Proving Temple's hypothesis for ¹A₁, ³B₂ and ¹B₂ in Be₃¹⁰⁺ (isosceles triangle with apex angle 90°, R = 1.25 bohr)

Two electrons move in the continuum around fixed nuclei: Be(1) and Be(3) are each a distance R from Be(2), at an angle of 90°, where R = 1.25. In atomic units Ĥ = h₁ + h₂ + 1/r₁₂, with h = −∇²/2 − 4/r_Be(1) − 4/r_Be(2) − 4/r_Be(3). Energies omit the nuclear repulsion, 2·16/1.25 + 16/1.7678 ≈ 34.651. The point group is C2v, with Be(1) at (0, 0.88, −0.29), Be(2) at (0, 0, 0.59) and Be(3) at (0, −0.88, −0.29). In each of the sectors ¹A₁ (totally symmetric), ³B₂ (transforming like y) and ¹B₂, the levels are E₀ ≤ E₁ ≤ …, with each multiplet counted once. How much repulsion must a bound on E₁ keep for Temple's inequality to bound E₀?

Bounds are rounded outwards (lower ones and ρ down, upper ones up). Gaps and widths come from the printed numbers, and the gaps are rounded up.

For a normalized ψ of K symmetrized correlated Gaussians, λ = ⟨Ĥ⟩ is an upper bound and r = (Ĥ − λ)ψ is the residual. If λ < ρ ≤ E₁, then (Ĥ − E₀)(Ĥ − ρ) ≥ 0, which gives Temple's E₀ ≥ λ − ‖r‖²/(ρ − λ). Even with half its kinetic energy, h is certified to stay above −27. So with T the electrons' kinetic energy and any s > 0, Ĥ + c ≥ (T + s)/2 for c = 54 + s/2. Dividing the product by Ĥ + c discounts the residual's short wavelengths, and gives the weighted bound E₀ ≥ λ − μ(ρ + c)/(ρ − λ) for a certified μ ≥ 2⟨r|(T + s)⁻¹|r⟩. Both norms are rounded up far enough to cover the rounding of λ.

The states of h below −3.67 are counted by the eigenvalues above 1 of its Birman–Schwinger kernel. Expanding that in 1950 Sturmians, with a bound on the rest, shows that eigenvalue number 26 is at most 0.983, so there are only 25: 11×a₁ + 6×b₂ + 5×b₁ + 3×a₂. Gaussian orbitals |i⟩ approximate those, and 2×b₁ + 4×b₂ + 5×a₁ + a₂ more, marked °, allow for correlation. Bounds on their residuals prove h ≥ Σ eᵢ|i⟩⟨i| − 3.67(1 − P), where P projects on all 37. These are the main ones used below, with their radius about the centre of charge, their mean inverse distance from each kind of centre (which shows where they sit) and their e:

orbital | √⟨r²⟩ | ⟨1/r_Be(1)⟩ | ⟨1/r_Be(2)⟩ | e
1a₁ | 0.726 | 1.06 | 3.30 | −14.709
1b₂ | 0.986 | 2.30 | 0.83 | −13.477
2a₁ | 0.947 | 2.02 | 1.59 | −13.314
3a₁ | 0.904 | 1.16 | 1.19 | −8.211
2b₂ | 1.1 | 0.97 | 1.29 | −7.553
4a₁ | 1.2 | 0.92 | 1.19 | −6.821
3b₂ | 1.7 | 0.87 | 0.67 | −5.800
6a₁ | 1.7 | 0.73 | 0.85 | −5.576
4b₂ | 1.5 | 0.97 | 0.67 | −5.293
7b₂° | 1.6 | 1.07 | 0.80 | −3.342
8b₂° | 1.5 | 1.77 | 0.68 | −2.692

Without repulsion a configuration has its bare energy, the sum of its e. A state with an electron outside P is only known to lie above −14.709 − 3.67 = −18.379, a ceiling on every bound from these orbitals. Bazley's projection restores part of the repulsion: by Cauchy–Schwarz, 1/r₁₂ is at least the operator that is (Q r₁₂ Q)⁻¹ on a set Q of configurations and 0 elsewhere, so that replacement lowers every level. A bound is set either by an eigenvalue of the matrix inside Q or by something left outside. Q starts from the lowest two configurations. Each later step adds the lowest one outside if that holds the bound down, and otherwise the one that gains most at that step. The first few give a certificate: with their bare energies D on a diagonal and a rounded matrix M ≥ Q r₁₂ Q, completing squares in D + M⁻¹ − x leaves as many negative ones as there are eigenvalues below x. That is done with the exact M⁻¹ and shown rounded, without terms under 0.0005, and rounding M and x can leave it a little below the table's row for the same configurations. The conclusions use each table's last row, and not these short certificates. Each table also shows how far below λ the two bounds on E₀ fall with that ρ, rounded up.

¹A₁ has 16·17/2 (a₁⊗a₁) + 10·11/2 (b₂⊗b₂) + 7·8/2 (b₁⊗b₁) + 4·5/2 (a₂⊗a₂) = 229 configurations. With K = 256 (63 s), λ = −27.907600, ‖r‖² = 1.73, s = 10, c = 59 and μ = 2.24×10⁻⁵.

added to Q | its bare energy | ρ set by | ρ | ρ − λ | Temple gap | weighted gap
nothing |  | 1a₁ 2a₁ | −28.023 | −0.115400 | no bound | no bound
(1a₁)² | −14.709 − 14.709 = −29.418 | 1a₁ 2a₁ | −28.023 | −0.115400 | no bound | no bound
1a₁ 2a₁ | −14.709 − 13.314 = −28.023 | (1b₂)² | −26.954 | 0.953600 | 1.82 | 0.000753
(1b₂)² | −13.477 − 13.477 = −26.954 | Q's matrix | −26.739 | 1.168600 | 1.49 | 0.000619
1a₁ 4a₁ | −14.709 − 6.821 = −21.530 | Q's matrix | −26.719 | 1.188600 | 1.46 | 0.000609
1a₁ 3a₁ | −14.709 − 8.211 = −22.920 | Q's matrix | −26.699 | 1.208600 | 1.44 | 0.000599
1a₁ 6a₁ | −14.709 − 5.576 = −20.285 | Q's matrix | −26.690 | 1.217600 | 1.43 | 0.000595
all 229 |  | Q's matrix | −26.564 | 1.343600 | 1.29 | 0.000541

In this order it takes two configurations to lift ρ above λ. For the first three, with x = −26.742:

rows of M | rows of M⁻¹, to four decimals | diagonal of D + M⁻¹ − x
0.768  −0.301  0.121 | 1.4783  0.4392  −0.0263 | −1.1977
−0.301  0.993  −0.338 | 0.4392  1.2488  0.3192 | −0.0322
0.121  −0.338  1.156 | −0.0263  0.3192  0.9611 | 0.7491

The quadratic form is about −1.198(v₁ − 0.367v₂ + 0.022v₃)² + 0.750(v₃ + 0.413v₂)² + 0.0011v₂². Outside Q nothing is below (2a₁)² at −26.628, so E₁ ≥ −26.742, against the table's −26.739.

³B₂ has 16·10 (a₁⊗b₂) + 7·4 (b₁⊗a₂) = 188 configurations. With K = 256 (70 s), λ = −27.378164, ‖r‖² = 1.49, s = 10, c = 59 and μ = 9.97×10⁻⁶.

added to Q | its bare energy | ρ set by | ρ | ρ − λ | Temple gap | weighted gap
nothing |  | 1b₂ 2a₁ | −26.791 | 0.587164 | 2.54 | 0.000547
1a₁ 1b₂ | −14.709 − 13.477 = −28.186 | 1b₂ 2a₁ | −26.791 | 0.587164 | 2.54 | 0.000547
1b₂ 2a₁ | −13.477 − 13.314 = −26.791 | Q's matrix | −26.178 | 1.200164 | 1.25 | 0.000273
2a₁ 3b₂ | −13.314 − 5.800 = −19.114 | Q's matrix | −26.171 | 1.207164 | 1.24 | 0.000272
2a₁ 2b₂ | −13.314 − 7.553 = −20.867 | Q's matrix | −26.166 | 1.212164 | 1.23 | 0.000271
2a₁ 7b₂° | −13.314 − 3.342 = −16.656 | Q's matrix | −26.161 | 1.217164 | 1.23 | 0.000269
1b₂ 3a₁ | −13.477 − 8.211 = −21.688 | Q's matrix | −26.159 | 1.219164 | 1.23 | 0.000269
all 188 |  | Q's matrix | −26.148 | 1.230164 | 1.22 | 0.000267

Dropping the repulsion already gives ρ > λ. For the first three, with x = −26.172:

rows of M | rows of M⁻¹, to four decimals | diagonal of D + M⁻¹ − x
1.357  −0.177  −0.018 | 0.7477  0.0811  0.0159 | −1.2663
−0.177  1.667  −0.176 | 0.0811  0.6151  0.0628 | −0.0039
−0.018  −0.176  1.748 | 0.0159  0.0628  0.5786 | 7.6366

The quadratic form is about 7.637(v₃ + 0.002v₁ + 0.008v₂)² − 1.266(v₁ − 0.064v₂)² + 0.0008v₂². Outside Q nothing is below 1a₁ 2b₂ at −22.262, so E₁ ≥ −26.172, against the table's −26.171.

¹B₂ has 16·10 (a₁⊗b₂) + 7·4 (b₁⊗a₂) = 188 configurations. With K = 256 (64 s), λ = −27.168728, ‖r‖² = 1.29, s = 10, c = 59 and μ = 1.04×10⁻⁵.

added to Q | its bare energy | ρ set by | ρ | ρ − λ | Temple gap | weighted gap
nothing |  | 1b₂ 2a₁ | −26.791 | 0.377728 | 3.42 | 0.000887
1a₁ 1b₂ | −14.709 − 13.477 = −28.186 | 1b₂ 2a₁ | −26.791 | 0.377728 | 3.42 | 0.000887
1b₂ 2a₁ | −13.477 − 13.314 = −26.791 | Q's matrix | −25.110 | 2.058728 | 0.627 | 0.000172
1b₂ 3a₁ | −13.477 − 8.211 = −21.688 | Q's matrix | −25.078 | 2.090728 | 0.618 | 0.000169
2a₁ 2b₂ | −13.314 − 7.553 = −20.867 | Q's matrix | −25.062 | 2.106728 | 0.613 | 0.000168
2a₁ 4b₂ | −13.314 − 5.293 = −18.607 | Q's matrix | −25.050 | 2.118728 | 0.609 | 0.000167
2a₁ 8b₂° | −13.314 − 2.692 = −16.006 | Q's matrix | −25.037 | 2.131728 | 0.606 | 0.000166
all 188 |  | Q's matrix | −24.813 | 2.355728 | 0.548 | 0.000151

Dropping the repulsion already gives ρ > λ. For the first three, with x = −25.081:

rows of M | rows of M⁻¹, to four decimals | diagonal of D + M⁻¹ − x
1.116  −0.301  0.019 | 1.0131  0.4361  0.0347 | −2.0919
−0.301  0.710  −0.136 | 0.4361  1.6287  0.1846 | −0.0813
0.019  −0.136  1.155 | 0.0347  0.1846  0.8870 | 4.2800

The quadratic form is about 4.280(v₃ + 0.008v₁ + 0.043v₂)² − 2.092(v₁ − 0.208v₂)² + 0.0010v₂². Outside Q nothing is below 1a₁ 2b₂ at −22.262, so E₁ ≥ −25.081, against the table's −25.078.

Below, E₀ is enclosed by λ and the smallest gap. Separate Ritz calculations bound E₁ from above. The width of E₀'s enclosure is given relative to the ionization energy (the ion's ground energy, from a separate trial function, less this level's upper bound: −14.695 + 27.907 = 13.212 for ¹A₁, −14.695 + 27.378 = 12.683 for ³B₂, −14.695 + 27.168 = 12.473 for ¹B₂).

sector | leading configurations of E₀ → E₁ (uncertified) | E₀ | width | E₁ | E₁ − E₀
¹A₁ | (1a₁)² (78%) → 1a₁ 2a₁ (43%) | [−27.908141, −27.907600] | 0.0041% | [−26.564, −26.459] | [1.343, 1.450]
³B₂ | 1a₁ 1b₂ (99%) → 1b₂ 2a₁ (99%) | [−27.378431, −27.378164] | 0.0021% | [−26.148, −26.129] | [1.230, 1.250]
¹B₂ | 1a₁ 1b₂ (94%) → 1b₂ 2a₁ (92%) | [−27.168879, −27.168728] | 0.0012% | [−24.813, −24.582] | [2.355, 2.587]

The lowest triplet is ³B₂, as the same methods give ³A₁ ≥ −27.185, ³B₁ ≥ −21.790 and ³A₂ ≥ −20.702.